Bottom of the lowest band, from local energies, in a body-centred tetragonal lattice with space group I4̄

A particle in the infinite continuum has H = −∇² + V, where

V = −0.8 C₁ − 0.5 C₂
C₁ = cos x cos z + cos y cos z
C₂ = cos(2x + y) sin z − cos(x − 2y) sin z

The coordinates are the phases bᵢ·r of the conventional cell's reciprocal basis, so ∇² = ∂x² + ∂y² + 1.5∂z², with energies in units of ħ²b₁²/2m. Reciprocal vectors G = (h, j, l) have integer entries with h + j + l even, and |G|² = h² + j² + 1.5l². Bound the least energy E₀, which is measured from V's mean.

Bounds are rounded outwards (lower ones down, upper ones up). Percentages come from the printed numbers.

Term by term V ≥ −(0.8×2 + 0.5×2) = −2.6, and subdividing the cell proves V ≥ v = −1.61. To improve on E₀ ≥ −1.61, write H = (∇ + ∇S)†·(∇ + ∇S) + ε, with S real and periodic. Here ε = V + ∇²S − |∇S|² is the local energy of exp(−S). The first term is nonnegative and annihilates exp(−S), so min ε ≤ E₀ ≤ max ε (Barta).

Build S from C₁ and C₂. Each symmetrized wave C below has −∇²C = tC, so its coefficient in ∇Cᵢ·∇Cⱼ is that in CᵢCⱼ times (tᵢ + tⱼ − t)/2.

wave | t | size at most
C₁ | 2.5 | 2
C₂ | 6.5 | 2
C₃ = cos x cos y | 2 | 1
C₄ = cos 2x + cos 2y | 4 | 2
C₅ = cos 2z | 6 | 1
C₆ = cos x cos y cos 2z | 8 | 1
C₇ = sin x sin y sin 2z | 8 | 1
C₈ = cos(3x − y) + cos(x + 3y) | 10 | 2
C₉ = cos 2x cos 2z + cos 2y cos 2z | 10 | 2
C₁₀ = cos 2x sin 2z − cos 2y sin 2z | 10 | 2
C₁₁ = sin 2x sin 2y sin 2z | 14 | 1
C₁₂ = cos(3x + y) sin 2z − cos(x − 3y) sin 2z | 16 | 2
C₁₃ = cos(3x − y) cos 2z + cos(x + 3y) cos 2z | 16 | 2
C₁₄ = cos(4x + 2y) + cos(2x − 4y) | 20 | 2
C₁₅ = cos(4x + 2y) cos 2z + cos(2x − 4y) cos 2z | 26 | 2

C₁² = 1/2 + C₃ + (1/4) C₄ + (1/2) C₅ + C₆ + (1/4) C₉, so |∇C₁|² = 5/4 + (3/2) C₃ + (1/8) C₄ − (1/4) C₅ − (3/2) C₆ − (5/8) C₉
C₁C₂ = −(1/2) C₇ + (1/4) C₁₀ − (1/2) C₁₁ + (1/4) C₁₂, so ∇C₁·∇C₂ = −(1/4) C₇ − (1/8) C₁₀ + (5/4) C₁₁ − (7/8) C₁₂
C₂² = 1/2 − (1/2) C₅ − (1/2) C₈ + (1/2) C₁₃ + (1/4) C₁₄ − (1/4) C₁₅, so |∇C₂|² = 13/4 − (7/4) C₅ − (3/4) C₈ − (3/4) C₁₃ − (7/8) C₁₄ + (13/8) C₁₅

For S = s₁C₁ + s₂C₂, ε has mean −1.25 s₁² − 3.25 s₂², and its terms include C₁ times −0.8 − 2.5 s₁ and C₂ times −0.5 − 6.5 s₂.

The coefficients −0.32 and −1/13 would make ∇²S cancel V. Tuned for a term-by-term estimate, S = −0.32 C₁ − 0.077 C₂ gives
ε = −0.14726925 + 0.0005 C₂ − 0.1536 C₃ − 0.0128 C₄ + 0.03597575 C₅ + 0.1536 C₆ + 0.01232 C₇ + 0.00444675 C₈ + 0.064 C₉ + 0.00616 C₁₀ − 0.0616 C₁₁ + 0.04312 C₁₂ + 0.00444675 C₁₃ + 0.005187875 C₁₄ − 0.009634625 C₁₅.
The waves add up to at most 0.7177 in size, so E₀ ≥ −0.865.

Tuned for the true minimum, S = −0.25 C₁ − 0.07 C₂ gives
ε = −0.09405 − 0.175 C₁ − 0.045 C₂ − 0.09375 C₃ − 0.0078125 C₄ + 0.0242 C₅ + 0.09375 C₆ + 0.00875 C₇ + 0.003675 C₈ + 0.0390625 C₉ + 0.004375 C₁₀ − 0.04375 C₁₁ + 0.030625 C₁₂ + 0.003675 C₁₃ + 0.0042875 C₁₄ − 0.0079625 C₁₅.
Subdivision proves −0.457 ≤ ε ≤ 0.36 everywhere.

Since min ε is concave in S, it can be maximized numerically, and then proved by subdivision. The listed waves join S in order of their terms' sizes in the last ε above. The shortfall is measured from the upper end of −0.15080 ≤ E₀ ≤ −0.15079, which Ritz's method and a Schur complement give in 489 fully symmetric functions (the ground state is positive, so it has that symmetry).

waves in S | rounded coefficients of C₁, C₂ | E₀ ≥ | relative shortfall | time
C₁ and C₂ | −0.25, −0.070 | −0.457 | 203% | 80 ms
+ C₃, C₆ | −0.28, −0.070 | −0.297 | 97% | 0.2 s
+ C₉, C₁₁, C₁₂ | −0.30, −0.076 | −0.220 | 46% | 0.8 s
+ C₄, C₅, C₇, C₈, C₁₀, C₁₃, C₁₄, C₁₅ | −0.31, −0.075 | −0.196 | 30% | 4.0 s
+ 15 more from the previous row's ε | −0.32, −0.076 | −0.168 | 11% | 1.1 s

Second-order perturbation theory gives −0.8²×(1/2)/2.5 − 0.5²×(1/2)/6.5 ≈ −0.1472, which is provably too high, by about 2.4% of |E₀|.

Scale V by λ, and compare the first row's bound and relative shortfall with those of the Schur complement on the 10 functions of least t, which lowers λV among the rest to a floor proved afresh for each λ. Barta's bounds use the unrounded coefficients.

λ | E₀ at most | floor of λV | rounded coefficients in S | Barta | Schur
0.25 | −0.00921767 | −0.401 | −0.078, −0.019 | −0.03716 (303%) | −0.00921802 (0.0038%)
1 | −0.15079 | −1.61 | −0.25, −0.070 | −0.457 (203%) | −0.15120 (0.27%)
4 | −2.32 | −6.41 | −0.62, −0.18 | −3.49 (50%) | −2.60 (12%)
16 | −16.9 | −25.7 | −1.4, −0.40 | −19.1 (13%) | −24.2 (43%)

Barta's bound is the higher only at λ = 16.